Consistent marginals for the spin-1 Heisenberg J₁–J₂ chain with three-site exchange

Each site n ∈ ℤ has a spin Sₙ of length 1 (ħ = 1), and

H = Σₙ [Sₙ·Sₙ₊₁ + 0.25 Sₙ·Sₙ₊₂ + 0.1 {Sₙ·Sₙ₊₁, Sₙ₊₁·Sₙ₊₂}],

where braces are an anticommutator. Bound the ground-state energy per site, e, by requiring a cluster's density matrix to look translation invariant.

Gaps and percentages come from the printed, rounded numbers.

On S₁…S₄, sharing each term equally among its copies gives

K = (1/3) (S₁·S₂ + S₂·S₃ + S₃·S₄) + (1/8) (S₁·S₃ + S₂·S₄) + (1/20) ({S₁·S₂, S₂·S₃} + {S₂·S₃, S₃·S₄}),

whose translates add up to H. The lowest sectors of K begin at −1.4413 for total spin 0 (3 multiplets), −1.148 for 1 (6) and −0.681 for 2 (6). So e ≥ −1.442 (bounds are verified and rounded outwards). Averaged over translations, the true state has the same reduced density matrix (marginal) on S₁S₂S₃ and S₂S₃S₄, and minimizing ⟨K⟩ under that condition raises the bound to −1.05. To see what matters, each row below requires one more operator to have the same mean on all its copies in the cluster. Each was picked for its gain and simplicity, from up to 13 tried at that step.

operator | copies' means in the previous optimal density matrix | e ≥ | part of the full gain so far
Sₙ·Sₙ₊₁ | −1.84, 0.75, −1.84 | −1.05 | 100%

The multipliers of these conditions add terms that cancel between translates. Rounded, they give the certificate

K′ = 0.25 S₁·S₂ + 0.5 S₂·S₃ + 0.25 S₃·S₄ + 0.125 S₁·S₃ + 0.125 S₂·S₄ + 0.05 {S₁·S₂, S₂·S₃} + 0.05 {S₂·S₃, S₃·S₄}.

For total spin 0, with S₁ + S₂ of length 0, 1 or 2, the matrix is [[−1, −√3/30, 0], [−√3/30, −31/40, √15/24], [0, √15/24, −37/40]]. The lowest sectors of K′ begin at −1.05 for total spin 0, −1.016 for 1 and −1.001 for 2. So e ≥ −1.05.

On S₁…S₅, equal shares give −1.1002, and equal marginals on S₁…S₄ and S₂…S₅ give −1.0129.

operator | copies' means in the previous optimal density matrix | e ≥ | part of the full gain so far
Sₙ·Sₙ₊₁ | −1.72, −0.46, −0.46, −1.72 | −1.0162 | 96%
(Sₙ·Sₙ₊₁)² | 2.482, 2.404, 2.404, 2.482 | −1.0135 | 99%

Rounded, the multipliers of these conditions give

K″ = 0.16 S₁·S₂ + 0.34 S₂·S₃ + 0.34 S₃·S₄ + 0.16 S₄·S₅ + 0.08 S₁·S₃ + 0.09 S₂·S₄ + 0.08 S₃·S₅ + 0.03 {S₁·S₂, S₂·S₃} + 0.04 {S₂·S₃, S₃·S₄} + 0.03 {S₃·S₄, S₄·S₅} + 0.03 (S₁·S₂)² − 0.03 (S₂·S₃)² − 0.03 (S₃·S₄)² + 0.03 (S₄·S₅)².

The lowest sectors of K″ begin at −0.978 for total spin 0, −1.01423 for 1 and −0.985 for 2. So e ≥ −1.0143. The last row's −1.0135 uses the multipliers before rounding, and the full −1.0129 uses all the conditions, in separate certificates.

Matrix-product states of bond dimension χ give e ≤ −0.866 (χ = 2), −1.0044 (χ = 4), −1.0049 (χ = 8) and −1.0052 (χ = 16 to 32). The best product state found has −0.6639, so the correlation energy is about 0.3413. The table's three lower bounds impose no condition, equal means for the terms of H, and equal marginals. The gap from the third to −1.0052 is given relative to the correlation energy.

cluster | states | no condition | terms of H | marginals | gap | time
S₁S₂S₃ | 27 | −1.05 | −1.05 | −1.05 | 13% | 0.06 s
S₁…S₄ | 81 | −1.442 | −1.05 | −1.05 | 13% | 0.1 s
S₁…S₅ | 243 | −1.1002 | −1.016 | −1.0129 | 2.3% | 0.2 s
S₁…S₆ | 729 | −1.248 | −1.0143 | −1.0129 | 2.3% | 0.3 s
S₁…S₇ | 2187 | −1.085 | −1.0083 | −1.0067 | 0.44% | 4 s

Hence −1.0067 ≤ e ≤ −1.0052. The lower bound comes from the marginals on S₁…S₇, by a separate certificate that is not printed. On S₁…S₇, operators outside H close 52% of the gap left at −1.0083.

uncertified mean | optimum on 4 spins | on 7 | trial state
Sₙ·Sₙ₊₁ | −0.500 | −0.900 | −0.896
Sₙ·Sₙ₊₂ | −1.000 | −0.195 | −0.204
{Sₙ·Sₙ₊₁, Sₙ₊₁·Sₙ₊₂} | −3.000 | −0.576 | −0.587

The optimum has entropy under 0.01 bits on S₁…S₄ but 1.58 on S₁S₂S₃, a drop that no translation-invariant state can have. On S₁…S₇ the drop is 0.83 bits.

With coefficient g on O = {Sₙ·Sₙ₊₁, Sₙ₊₁·Sₙ₊₂}, equal marginals within S₁…S₆ and freshly optimized trial states with χ ≤ 16 give:

g | e ≥ | e ≤ | product state | gap | ⟨O⟩ at the optimum | in the trial state
0.05 | −1.0678 | −1.0596 | −0.6848 | 2.2% | 3.043 | 3.358
0.1 | −1.0129 | −1.0052 | −0.6639 | 2.3% | −0.798 | −0.587
0.15 | −1.074 | −1.061 | −0.668 | 3.3% | −1.759 | −1.529
0.2 | −1.174 | −1.149 | −0.686 | 5.4% | −2.176 | −1.943
0.3 | −1.407 | −1.362 | −0.850 | 8.8% | −2.425 | −2.258